Band bottom of a tetragonal array of quantum dots with space group P4₂mc

A particle in the infinite continuum has H = −∇²/(4π²) + V. The cell is spanned by perpendicular vectors of lengths 1, 1 and 0.8. With centres in fractional coordinates, V = −4 in cubes of side 0.14 (parallel to the axes) centred at (1/4, 1/2, 3/4), (1/2, 1/4, 1/4), (1/2, 3/4, 1/4) and (3/4, 1/2, 3/4); V = −2 in cubes of side 0.3 (parallel to the axes) centred at (0, 0.3, 0.1), (0, 0.7, 0.1), (0.3, 0, 0.6) and (0.7, 0, 0.6); and V = 0 elsewhere. Bound its least energy E₀.

Bounds are rounded outwards (lower ones down, upper ones up), and each term in a sum's upper bound is rounded up. Percentage widths come from the printed numbers.

The cubes fill f = 4×0.14³/0.8 ≈ 0.01372 and 4×0.3³/0.8 ≈ 0.1350 of the cell. So ⟨V⟩ ≈ −0.32488, its variance is σ² ≈ 0.6540, and −4 ≤ E₀ ≤ −0.324. Wave vectors are listed in the reciprocal basis, so exp(2πi G·r) is periodic for integers G = (h, j, l), and |G|² = h² + j² + 1.5625l². The ground state is periodic, and every wave but the constant has kinetic energy t = |G|² ≥ 1. Temple's bound fails, since 1 − 4 doesn't exceed ⟨V⟩. Capping all those t at 1 lowers H to 1 + V minus the projector on the constant. So E is a lower bound if 1 + V − E is positive, with harmonic mean at least 1. At E = −3.02 that mean is 1/(0.01372/0.02 + 0.135/2.02 + 0.85128/4.02) ≈ 1.0367.

The Fourier coefficients are V(G) = Σ V f F S, where F is the product of sin x/x at x = π × side × each Cartesian component of G, and S is the mean of exp(−2πi G·r) over the centres. Let w sum |V(G)|² over a set of equivalent G, so that by Parseval the w total σ². Among the first shells, it vanishes for (0, 0, 1) and (1, 1, 1). Off the constant, H ≥ t − 4, so by the Schur complement any E below −3 with Σ w/(t − 4 − E) ≤ ⟨V⟩ − E is a lower bound. Try E = −3.005, with F and w calculated from unrounded values:

G | count | t | F | S | w | w/(t − 0.995) ≤
(1, 0, 0) | 4 | 1 | 0.968, 0.858 | −0.5, 0.345 | 0.01145305 | 2.2907
(1, 1, 0) | 4 | 2 | 0.937, 0.737 | 0, −0.309 | 0.0151 | 0.0151
(1, 0, 1) | 8 | 2.5625 | 0.920, 0.673 | 0.5i, 0.530 − 0.385i | 0.09007 | 0.0575
(2, 0, 0) | 4 | 4 | 0.876, 0.505 | 0, 0.095 | 0.000677 | 0.0003
(2, 1, 0) | 8 | 5 | 0.848, 0.433 | 0.5, −0.559 | 0.0142 | 0.0036
(2, 0, 1) | 8 | 5.5625 | 0.832, 0.396 | −i, 0.732 − 0.532i | 0.13292 | 0.0292

The remaining 0.3896, or 60% of σ², has t ≥ 6.25 and adds at most 0.0742. The total, 2.4706, is under ⟨V⟩ − E ≥ 2.6801, so E₀ ≥ −3.005, which beats −3.02.

Now keep all waves below t = Λ, and write [g] for a function's matrix in them. Schur's bound subtracts ([V²] − [V]²)/(Λ − 4 − E) from [V]. Capping the kinetic energy at Λ replaces [V] by [1/(Λ + V − E)]⁻¹ − Λ + E, since a positive g is at least [1/g]⁻¹. Either way, E is a lower bound if t plus that matrix has no eigenvalue below E.

waves | Λ | Ritz (upper) | Schur | capped | width/(⟨V⟩ − E₀) | time
1 | 1 | −0.32 | −3.23 | −3.02 | 2093% | 7 ms
19 | 3.56 | −0.38 | −1.24 | −0.89 | 395% | 18 ms
47 | 6.25 | −0.42 | −0.61 | −0.54 | 93% | 19 ms
153 | 13 | −0.445 | −0.485 | −0.477 | 25% | 0.1 s
395 | 24.25 | −0.449 | −0.465 | −0.463 | 11% | 1.1 s
1011 | 45 | −0.4539 | −0.4583 | −0.4580 | 3.2% | 11 s

So −0.4580 ≤ E₀ ≤ −0.4539. The table's percentages take ⟨V⟩ − E₀ as 0.12902. From 153 waves on, the width falls about as Λ^−1.7. The Ritz state has kinetic energy 0.16, and 1.4% and 28% of its weight in the two sets of cubes, which fill 1.4% and 14%.

Second-order perturbation theory has Σw/t ≈ 0.0115 + 0.0076 + 0.0351 + 0.0002 + 0.0028 + 0.0239, plus at most 0.0624. Its energy, in [−0.469, −0.405], isn't placed on either side of E₀ by these bounds.

At other strengths:

V scaled by | ⟨V⟩ | capped, one wave | E₀ from 395 waves
−1 | 0.325 | 0.104 | [0.2424, 0.2493]
0.25 | −0.081 | −0.178 | [−0.0883, −0.0876]
1 | −0.325 | −3.020 | [−0.463, −0.449]
4 | −1.300 | −15.015 | [−4.13, −3.91]